Three spinless fermions on a ring with a sideways force

Three spinless fermions (ħ = m = 1) move in the continuum on a ring of circumference 8, with −4 ≤ x ≤ 4, in the potential v(x) = −0.5 cos(πx/4). They have the softened dipolar repulsion w(r) = 2/(r² + 0.5625)^(3/2) along the chord r = (8/π)|sin(πΔx/8)|. E is the lowest level without flux. What does a flux Φ of half a quantum do?

Bounds, including those on w and one-particle levels, are rounded outwards (lower ones down, upper ones up). Gaps come from the printed numbers.

The lowest one-particle levels are:
Φ | orbital | free wavenumber | energy to first order in v | certified at least
0 | 1 | 0 | 0 + 0 | −0.245
0 | 2, 3 | ±(1/4)π | 0.308 + 0 ± 0 | 0.243, 0.481
0 | 4, 5 | ±(1/2)π | 1.234 + 0 ± 0 | 1.257, 1.264
0 | 6, 7 | ±(3/4)π | 2.776 + 0 ± 0 | 2.787, 2.787
½ | 1, 2 | ±(1/8)π | 0.077 + 0 ± 0.250 | −0.242, 0.192
½ | 3, 4 | ±(3/8)π | 0.694 + 0 ± 0 | 0.712, 0.777
Dropping w gives E ≥ −0.245 + 0.243 + 0.481 = 0.479, and w ≥ w(8/π) ≥ 0.106 for each of three pairs raises that to 0.797.

A preliminary trial state gives E ≤ 1.4. Bazley's inequality w ≥ P[P(w + c)⁻¹P]⁻¹P − c holds for any projection P and shift c > 0. If P keeps the orbital products with energy under the cutoff 1.4 + 3c, all others stay at or above 1.4, and a finite matrix gives the bound. Projected singly, the pairs in the orbitals (1,2,3), even or odd under exchange, would trade means for harmonic means:
pair | number | ⟨w⟩ | 1/⟨1/(w + 0.15)⟩ − 0.15
(1,2) odd | 1 | 1.049 − 0.647 ≈ 0.402 | 0.241
(1,3) odd | 1 | 0.560 − 0.278 ≈ 0.282 | 0.186
(2,3) odd | 1 | 0.714 − 0.343 ≈ 0.371 | 0.215
First order is about 0.479 + 0.402 + 0.282 + 0.371 ≈ 1.534. The cutoff 1.85 keeps five states and gives 1.191. The best trial state's main configurations in the first eight orbitals have these uncertified weights.
orbitals | energy | in that matrix's lowest state | in the best trial state
(1,2,3) | −0.245 + 0.243 + 0.481 = 0.479 | 0.9808 | 0.9363
(1,2,5) | −0.245 + 0.243 + 1.264 = 1.262 | 0.0118 | 0.0213
(1,3,4) | −0.245 + 0.481 + 1.257 = 1.493 | 0.0074 | 0.0175
(1,4,5) | −0.245 + 1.257 + 1.264 = 2.276 | left out | 0.0129
(3,4,5) | 0.481 + 1.257 + 1.264 = 3.002 | left out | 0.0043
(2,3,5) | 0.243 + 0.481 + 1.264 = 1.988 | left out | 0.0017
(2,4,6) | 0.243 + 1.257 + 2.787 = 4.287 | left out | 0.0011
all others | – | under 0.0005 | 0.0049

Rayleigh–Ritz gives upper bounds, and gaps are relative to w's effect, 0.911.
c | cutoff | states | lower | upper | gap | time
0.15 | 1.85 | 5 | 1.19 | 1.48 | 32% | 30 ms
0.7 | 3.5 | 14 | 1.347 | 1.423 | 8.3% | 20 ms
1.5 | 5.9 | 38 | 1.378 | 1.396 | 2.0% | 30 ms
3 | 10.4 | 102 | 1.3878 | 1.3905 | 0.30% | 30 ms
7 | 22.4 | 352 | 1.38954 | 1.38973 | 0.021% | 80 ms
15 | 46.4 | 1136 | 1.3896680 | 1.3896729 | 0.00054% | 0.62 s
So 1.3896680 ≤ E ≤ 1.3896729. The trial state has ⟨Σw⟩ ≈ 0.812 and largest natural occupations 0.995, 0.974, 0.974, 0.024.

The same method encloses the other state.
state | bound without w | main orbitals and weight | lower | upper | minus E
lowest level at Φ = ½ | 0.662 | (1,2,3), 89% | 1.6071021 | 1.6071072 | [0.2174292, 0.2174392]
The flux raises the ground state by between 0.2174292 and 0.2174392.

Other repulsions give:
w | ground state at Φ = 0 | at Φ = ½ | shift
0.2/(r² + 0.5625)^(3/2) | [0.58380, 0.58381] | [0.77337, 0.77338] | [0.18956, 0.18958]
0.5/(r² + 0.5625)^(3/2) | [0.73191, 0.73193] | [0.92968, 0.92970] | [0.19775, 0.19779]
1/(r² + 0.5625)^(3/2) | [0.96410, 0.96413] | [1.17133, 1.17137] | [0.20720, 0.20727]
3/(r² + 0.5625)^(3/2) | [1.78104, 1.78107] | [2.00336, 2.00339] | [0.22229, 0.22235]